The order of the 1s 2ℓ levels of Ca¹⁸⁺

Two electrons move in continuous space around a fixed nucleus of charge 20. In atomic units,
H = p₁²/2 + p₂²/2 − 20/r₁ − 20/r₂ + 1/r₁₂.
Without the repulsion, the lowest ³S, the second ¹S, the lowest ³P° and the lowest ¹P° levels coincide, in the shell 1s 2ℓ. The superscripts 1 and 3 mean symmetry and antisymmetry in the positions of 1 and 2. The mark ° means odd parity. In all these sectors the continuum starts at E∞ = −200, the 1s energy of Ca¹⁹⁺. Prove in which order the levels lie, by enclosing their binding energies B = E∞ − E.

Bounds and intervals are rounded outwards (lower ends down, upper ends up). So are the percentages, which come from the printed intervals.

First-order perturbation theory, which proves no order, starts from B = 50.00 and raises the energies by these amounts:
level | direct repulsion | exchange | B
³S | 4.20 | −0.44 | 46.24
¹S | 4.20 | 0.44 | 45.36
³P° | 4.86 | −0.34 | 45.48
¹P° | 4.86 | 0.34 | 44.80
It suggests the energy order ³S < ³P° < ¹S < ¹P°.

A proof needs an upper bound on one level to fall below a lower bound on another. Bazley's projection replaces 1/r₁₂ by the inverse of the matrix of r₁₂ on j hydrogenic states, which by Cauchy–Schwarz lowers every level. It bounds B for each level and for the next one of its sector:
level | j | B ≤ | next level's B ≤ | exponents of r₁, r₂ in its trial function
³S | 7 | 46.63 | 20.60 | (20, 12) (23, 23)
¹S | 10 | 46.41 | 20.60 | (20, 12) (39, 39)
³P° | 8 | 46.06 | 20.50 | (20, 12) (23, 23)
¹P° | 8 | 45.79 | 20.40 | (20, 12) (23, 23)

With ρ the bound on the next level, Temple's inequality E ≥ ⟨H⟩ − σ²/(ρ − ⟨H⟩) turns a function of small variance σ² into a lower bound, and Lehmann's method picks the best one. Rayleigh–Ritz gives the upper bound. The functions are those exponentials times angular factors and polynomials of degree up to Ω in r₁, r₂, r₁₂. Some exponents were tuned beforehand with dozens of terms, which the times leave out. Brackets give the best interval for B so far, Bazley's bound included. A level is refined, up to Ω = 11 or 380 terms, only while its interval overlaps another's, and otherwise keeps its last one.
Ω = 1 (up to 4 terms, 0.02 s): ³S [45.2826, 46.6252], ¹S [41.81, 46.41], ³P° [45.41, 45.72], ¹P° [44.7918, 45.2821]. In energy, this puts ³S below ¹P°; ³P° below ¹P°.
Ω = 2 (up to 12 terms, 0.05 s): ³S [46.2555, 46.3293], ¹S [45.36, 45.73], ³P° [45.5573, 45.5625], ¹P° [44.9554, 44.9768]. In energy, this puts ³S below ¹S and ³P°; ¹S below ¹P°.
Ω = 3 (up to 28 terms, 0.06 s): ¹S [45.474, 45.498], ³P° [45.55926, 45.55983]. In energy, this puts ³P° below ¹S.

So the energies obey ³S < ³P° < ¹S < ¹P°. Between neighbours whose order is proved, B falls by 1.5 to 1.7% from ³S to ³P°, 0.13 to 0.19% from ³P° to ¹S and 1.0 to 1.2% from ¹S to ¹P°. First order has every proved pair right. Upper bounds on the energies alone would have put, for example, ¹P° below ¹S at Ω = 1.